Building a superpotential for an attractive power law, one function at a time

In the continuum in three dimensions, H = −∇² + V(r) (ħ = 1, mass ½), with V(r) = −1/r^(3/2). Bound the lowest level E with ℓ = 0 and with ℓ = 1 by factorizing H. Errors are relative to the binding energy.

Bounds are rounded outwards (lower ones down, upper ones up). Errors come from the printed numbers, unless stated otherwise.

For ℓ = 0 and any φ(r), let A = d/dr − 1/r + φ. On reduced radial functions H = A†A + L, where L = V + φ′ + 2φ/r − φ², so E ≥ inf L (Barta), as A†A ≥ 0. If the solution of Au = 0 has a finite norm and energy, it gives the upper bound ⟨L⟩. Maximizing inf L is a convex problem. Of 28 candidate terms, each step adds the one that does best and can be rounded and proved in interval arithmetic, with near ties going to the shorter formula. A few of the others, picked by rank, are compared with it, using unrounded and uncertified optima. The tables give each step's bounds, L at a few radii, and the time to round and prove the lower bound. Errors are measured from the middle of the node count's interval.

1. Alone, 1/√r leaves an error of 99%. Using 1/r^(3/4) instead would make it 5.0 times as large. With φ = 1/√r, L = 0.5/r^(3/2) − 1/r ≥ −0.593, tightest at r ≈ 0.56. Here u = r exp(−2√r).
2. Adding r/√(1 + r²) removes 89% of the error. That gain would be 98% as large with a constant, 78% with e^(−2r) and under 1% with 1/r. With φ = 0.81/√r + 0.286r/√(1 + r²), L = 0.215/r^(3/2) − 0.6561/r + 0.858/√(1 + r²) − 0.46332√r/√(1 + r²) − 0.081796r²/(1 + r²) − 0.286r²/(1 + r²)^(3/2) ≥ −0.33, tightest at r ≈ 0.30 and 1.9. Here u = r exp(−1.62√r − 0.286√(1 + r²)).
3. Adding a constant removes 68% of the error. That gain would be 68% as large with r e^(−4r²), 26% with r/√(0.25 + r²) and 1.5% with 1/r. With φ = 0.667/√r + 0.08r/√(1 + r²) + 0.257, L = 0.0005/r^(3/2) + 0.069111/r − 0.342838/√r − 0.066049 + 0.24/√(1 + r²) − 0.10672√r/√(1 + r²) − 0.04112r/√(1 + r²) − 0.0064r²/(1 + r²) − 0.08r²/(1 + r²)^(3/2) ≥ −0.3086, tightest at r ≈ 1.4.

A validated node count gives −0.298630 < E < −0.298629.
step | lower | error | upper | error | L(0.2) | L(0.71) | L(1.6) | L(3) | L(7) | time
1 | −0.593 | 99% | −0.266 | 11% | 0.590 | −0.573 | −0.378 | −0.237 | −0.116 | 7 ms
2 | −0.33 | 11% | −0.2973 | 0.45% | −0.253 | −0.289 | −0.328 | −0.315 | −0.254 | 30 ms
3 | −0.3086 | 3.3% | −0.29831 | 0.11% | −0.3043 | −0.3002 | −0.3080 | −0.2909 | −0.2498 | 60 ms

Refitting without one term multiplies the final unrounded error by ∞ (1/√r), 3.6 (r/√(1 + r²)) and 3.2 (a constant). At step 2 the dual optimum (uncertified), the lowest-energy distribution that these terms can't rule out, puts probabilities 0.1752 and 0.8248 at r ≈ 0.3137 and 1.787. Its ⟨r⟩ ≈ 1.53 and ⟨V⟩ ≈ −1.34 compare with the true 1.85 and −1.19.

For ℓ = 1, L = V + φ′ + 4φ/r − φ².

1. Alone, 1/√r leaves an error of 39%. Using 1/r^(3/4) instead would make it 3.0 times as large, and using 1/r instead would make it 6.5 times as large. With φ = 0.43/√r, L = 0.505/r^(3/2) − 0.1849/r ≥ −0.00368, tightest at r ≈ 17. Here u = r² exp(−0.86√r).
2. Adding r/√(400 + r²) removes 93% of the error. That gain would be 98% as large with r e^(−0.02r). With φ = 0.34/√r + 0.0251r/√(400 + r²), L = 0.19/r^(3/2) − 0.1156/r + 0.1255/√(400 + r²) − 0.017068√r/√(400 + r²) − 0.00063001r²/(400 + r²) − 0.0251r²/(400 + r²)^(3/2) ≥ −0.002728, tightest at r ≈ 8.6 and 31. Here u = r² exp(−0.68√r − 0.0251√(400 + r²)).
3. Adding e^(−0.1r) removes 46% of the error. That gain would be 95% as large with a constant. With φ = 0.3/√r + 0.0329r/√(400 + r²) + 0.026e^(−0.1r), φ′ = −0.15/r^(3/2) + 13.16/(400 + r²)^(3/2) − 0.0026e^(−0.1r) and L ≥ −0.002694, tightest at r ≈ 11 and 40.

A validated node count gives −0.002653709 < E < −0.002653708.
step | lower | error | upper | error | L(5) | L(15) | L(28) | L(47) | L(90) | time
1 | −0.00368 | 39% | −0.00249 | 6.2% | 0.00819 | −0.00363 | −0.00320 | −0.00237 | −0.00146 | 8 ms
2 | −0.002728 | 2.8% | −0.0026515 | 0.083% | −0.001998 | −0.002649 | −0.002724 | −0.002653 | −0.002317 | 30 ms
3 | −0.002694 | 1.5% | −0.00265287 | 0.032% | −0.001540 | −0.002675 | −0.002680 | −0.002689 | −0.002561 | 60 ms

At step 3 the dual optimum (uncertified), the lowest-energy distribution that these terms can't rule out, puts probabilities 0.3187 and 0.6813 at r ≈ 11.55 and 39.36. Its ⟨r⟩ ≈ 30.5 and ⟨V⟩ ≈ −0.0109 compare with the true 30.8 and −0.0106.

These factorizations alone put the excitation energy between 0.295 and 0.306.